Levels of a sum of two powers, bounded by its classical partition function

In the continuum in three dimensions, H = −∇² + V(r) (ħ = 1, mass ½), with V(r) = r² + 15√r. Bound the lowest level E for ℓ = 0, 1, 2, 5, 6, 7 and 10, from integrals of the Boltzmann factor e^(−tV). Errors, in brackets, are relative to the kinetic energy.

Bounds are rounded outwards (lower ones down, upper ones up). Errors come from the printed numbers, unless stated otherwise.

Dividing out r^ℓ makes each of these levels a ground state in D = 3 + 2ℓ dimensions. There the classical partition function is Z = cJ/t^(D/2), with J = ∫r^(D−1) e^(−tV) dr and c = 2^(1−D)/Γ(D/2). Golden–Thompson gives e^(−tE) ≤ Z for every t (Symanzik's bound). One can instead bound the kinetic energy by the density's entropy (log-Sobolev), and then use Gibbs' variational principle. That raises the bound to E ≥ (D ln(e/2) − ln Z)/t, which is exact for an oscillator. For comparison, Hardy's inequality gives E ≥ min[V + 0.25(D − 2)²/r²]. From above, ψ = e^(−tV/2) has the energy ⟨V⟩ + 0.25t²⟨V′²⟩, where V′ = 7.5/√r + 2r. Integrals are enclosed in interval arithmetic, and errors are measured from the middle of a validated node count's interval.

For ℓ = 0, D = 3, c = 1/(2√π) and 16.665 < E < 16.666, with a kinetic energy near 3.70.
- Hardy's inequality gives the minimum of V + 0.25/r², at r ≈ 0.33, so E ≥ 11.02 (153%).
- Symanzik, at t = 0.48: J ≈ 0.001252 and ln Z ≈ −6.848, so E ≥ 14.26 (65%).
- Log-Sobolev, at t = 0.41: J ≈ 0.002859, so tE is at least about 0.921 + 5.785, and E ≥ 16.35 (8.5%). Numerically, Gibbs' step causes 84% of the unrounded error.
- The trial state, at t = 0.33: ⟨V⟩ ≈ 14.751 and ⟨V′²⟩ ≈ 135.68, so E ≤ 18.45 (48%).

The log-Sobolev bound in the other sectors:
ℓ | c | t | J | ln Z | lower
1 | 1/(12√π) | 0.49 | 0.0004944 | −8.886 | 21.26 (4.2%)
2 | 1/(120√π) | 0.56 | 0.0001681 | −12.021 | 25.30 (2.4%)
5 | 1/(665280√π) | 0.67 | 0.00024829 | −19.6781 | 35.324 (0.73%)
6 | 1/(17297280√π) | 0.69 | 0.00062598 | −21.8316 | 38.310 (0.56%)
7 | 1/(518918400√π) | 0.71 | 0.0018314 | −24.0311 | 41.193 (0.43%)
10 | 1/(28158588057600√π) | 0.76 | 0.12140 | −30.4939 | 49.409 (0.23%)

The other two lower bounds, the trial state's upper bound, and the true level with its uncertified kinetic energy:
ℓ | Hardy | Symanzik | trial state | E between | ⟨T⟩
1 | 17.54 (78%) | 18.43 (60%) | 22.45 (19%) | 21.470 and 21.471 | 5.04
2 | 22.10 (53%) | 21.80 (58%) | 26.08 (10%) | 25.448 and 25.449 | 6.27
5 | 32.65 (28%) | 29.98 (56%) | 35.67 (2.8%) | 35.3947 and 35.3948 | 9.70
6 | 35.7 (25%) | 32.3 (56%) | 38.59 (2.0%) | 38.3699 and 38.3700 | 10.8
7 | 38.6 (22%) | 34.6 (56%) | 41.43 (1.6%) | 41.2441 and 41.2442 | 11.9
10 | 47.0 (16%) | 41.1 (55%) | 49.56 (0.77%) | 49.4430 and 49.4431 | 15.1

Hardy beats Symanzik for ℓ = 2, 5, 6, 7 and 10, but never beats log-Sobolev here.